A one-dimensional cluster ABCD with contact forces

The real line holds one particle A of mass 9, one particle B of mass 5, one particle C of mass 9 and one particle D of mass 9. H = Σpᵢ²/2mᵢ + Σgᵢⱼδ(xᵢ − xⱼ) over six pairs (ħ = 1), where g(AB) = −4, g(AC) = −3, g(AD) = −1, g(BC) = −2, g(BD) = 1 and g(CD) = −2. Is ABCD stable, and where is the bottom E of its spectrum?

Decimal bounds, including those on the margin of stability, are rounded outwards (lower ones down, upper ones up). Percentages come from the printed bounds.

A pair of reduced mass μ has the cusp exp(−κ|x|), with κ = −μg: κ(AB) = 4 × 45/14 = 90/7, κ(AC) = 3 × 9/2 = 27/2, κ(AD) = 1 × 9/2 = 9/2, κ(BC) = 2 × 45/14 = 45/7, κ(BD) = −1 × 45/14 = −45/14 and κ(CD) = 2 × 9/2 = 9. So AB is bound at −½ × 90/7 × 4 = −180/7, AC is bound at −½ × 27/2 × 3 = −81/4, AD is bound at −½ × 9/2 × 1 = −9/4, BC is bound at −½ × 45/7 × 2 = −45/7 and CD is bound at −½ × 9 × 2 = −9.

Hall–Post: the internal kinetic energy is the sum of the pairs' relative ones with weights (mᵢ + mⱼ)/32, and each weight divides that pair's energy. Dropping the BD repulsion leaves E ≥ −(180/7)/(7/16) − (81/4)/(9/16) − (9/4)/(9/16) − (45/7)/(7/16) − 9/(9/16) = −6344/49 ≥ −129.4694.

Barta: E is at least the least Hψ/ψ of any positive ψ. The product ψ of the six cusps cancels every δ, and decays in each gap at the rate a = Σκ of the pairs spanning it. With vᵢ = −∂ᵢ ln ψ/mᵢ, the twelve orderings up to reflection have
ordering | a | v | Hψ/ψ = −Σ½mv² | probability
ABCD | 216/7, 297/14, 72/7 | −24/7, 27/14, 17/14, 8/7 | −14643/196 | 0.1139
ABDC | 216/7, 297/14, 405/14 | −24/7, 27/14, −6/7, 45/14 | −21951/196 | 0.0405
ACBD | 216/7, 459/14, 72/7 | −24/7, −3/14, 9/2, 8/7 | −3069/28 | 0.0737
ACDB | 216/7, 459/14, 225/14 | −24/7, −3/14, 13/7, 45/14 | −18513/196 | 0.0472
ADBC | 216/7, 225/7, 405/14 | −24/7, −1/7, 9/14, 45/14 | −19701/196 | 0.0267
ADCB | 216/7, 225/7, 225/14 | −24/7, −1/7, 25/14, 45/14 | −18261/196 | 0.0481
BACD | 225/14, 297/14, 72/7 | −45/14, −4/7, 17/14, 8/7 | −7803/196 | 0.2187
BADC | 225/14, 297/14, 405/14 | −45/14, −4/7, −6/7, 45/14 | −15111/196 | 0.0778
BCAD | 225/14, 225/7, 72/7 | −45/14, −25/14, 17/7, 8/7 | −14229/196 | 0.1443
BDAC | 225/14, 459/14, 405/14 | −45/14, −13/7, 3/7, 45/14 | −17379/196 | 0.0503
CABD | 405/14, 459/14, 72/7 | −45/14, −3/7, 9/2, 8/7 | −2907/28 | 0.0786
CBAD | 405/14, 225/7, 72/7 | −45/14, −9/14, 17/7, 8/7 | −15669/196 | 0.0802
The least value, in ABDC, proves E ≥ −21951/196 ≥ −111.9949. The probabilities go as 1/Πa, and averaging with their unrounded values gives E ≤ −76.9600.

The v need not be a gradient. Squaring ∂ᵢ + mᵢvᵢ proves E ≥ −max Σ½mv² whenever the separation speeds of two neighbours, before and after their exchange, add up to at least −2g: 8 for AB, 6 for AC, 2 for AD, 4 for BC, −2 for BD and 4 for CD. The optimum rounds to this, with v reversed and negated in mirror images.
ordering | v | Σ½mv²
ABCD | −3.55, 0.78, 1.32, 1.79 | 80.4915
ABDC | −2.87, 1.7, −0.81, 2.72 | 80.5363
ACBD | −3.11, 0.19, 3.65, 0.89 | 80.5576
ACDB | −3.22, −0.13, 1.89, 2.65 | 80.36455
ADBC | −3.11, −0.01, 0.5, 2.85 | 80.70115
ADCB | −3.05, −0.37, 1.61, 3.26 | 80.71075
BACD | −4.53, −0.86, 1.45, 1.91 | 80.50815
BADC | −3.84, −0.41, −0.49, 3.05 | 80.56215
BCAD | −3.93, −1.51, 2.18, 1.5 | 80.3835
BDAC | −2.85, −1.83, 0.25, 3.16 | 80.59275
CABD | −2.9, −0.2, 3.94, 0.92 | 80.6428
CBAD | −3, −1.42, 2.44, 1.34 | 80.4124
In BACD, for instance, BA has 3.67 + 4.33 = 8 with ABCD, AC has 2.31 + 3.69 = 6 with BCAD and CD has 0.46 + 3.54 = 4 with BADC. Hence E ≥ −80.71075.

For an upper bound, let the rate in a gap depend freely on the two groups that it separates: a = 29.9 for A–BCD, 18.5 for B–ACD, 27.7 for C–ABD, 12.7 for D–ABC, 24.6 for AB–CD, 31.5 for AC–BD and 32.8 for AD–BC.
ordering | probability, rounded to sum to 1 | v | Σ½mv² | contacts Σga
ABCD | 0.1060 | −299/90, 1.06, 119/90, 127/90 | 69.30 | −119.6 − 49.2 − 25.4 = −194.2
ABDC | 0.0486 | −299/90, 1.06, −31/90, 277/90 | 95.64 | −119.6 + 24.6 − 55.4 = −150.4
ACBD | 0.0828 | −299/90, −8/45, 3.76, 127/90 | 94.11 | −89.7 − 63 + 12.7 = −140
ACDB | 0.0568 | −299/90, −8/45, 13/9, 3.7 | 93.42 | −89.7 − 63 + 18.5 = −134.2
ADBC | 0.0364 | −299/90, −29/90, 1.02, 277/90 | 95.36 | −29.9 + 32.8 − 55.4 = −52.5
ADCB | 0.0546 | −299/90, −29/90, 143/90, 3.7 | 95.72 | −29.9 − 65.6 − 37 = −132.5
BACD | 0.1713 | −3.7, −61/90, 119/90, 127/90 | 53.12 | −74 − 73.8 − 25.4 = −173.2
BADC | 0.0785 | −3.7, −61/90, −31/90, 277/90 | 79.45 | −74 − 24.6 − 55.4 = −154
BCAD | 0.1285 | −3.7, −143/90, 67/30, 127/90 | 76.99 | −37 − 98.4 − 12.7 = −148.1
BDAC | 0.0613 | −3.7, −13/9, 19/45, 277/90 | 87.04 | 18.5 − 31.5 − 83.1 = −96.1
CABD | 0.0894 | −277/90, −19/45, 3.76, 127/90 | 87.73 | −83.1 − 126 + 12.7 = −196.4
CBAD | 0.0858 | −277/90, −1.02, 67/30, 127/90 | 76.63 | −55.4 − 131.2 − 12.7 = −199.3
The unrounded entries give E ≤ −78.8093, and sums of 3, 8 and 24 such functions give −79.1480, −79.3639 and −79.4255 (1.2 s).

Against E ≤ −79.4255, relative gaps are 63% for Hall–Post, 41% for Barta and 1.4% for the unrounded v, whose bound is −80.5244 (30 ms). Dropping the BD repulsion lowers that to −87.186. Uncertified, the optimum's multipliers (and the trial state) give probability 0.131 (0.155) to BACD, 0.120 (0.124) to BCAD and 0.093 (0.102) to ABCD, the trial state's three likeliest orderings, while ⟨δ⟩ is 15.06 (14.95) for AB, 17.02 (16.88) for AC, 9.15 (9.31) for AD, 11.86 (11.95) for BC, 5.47 (6.37) for BD and 11.18 (10.85) for CD.

The same bound on the fragments gives thresholds of at least −67.0463 for D + ABC, at least −38.7032 for B + ACD, −243/7 for AB + CD, at least −26.0935 for C + ABD, −81/4 for AC + BD, at least −13.4553 for A + BCD and −243/28 for AD + BC. So ABCD is stable, by at least 12.3792, or about 16% of |E|.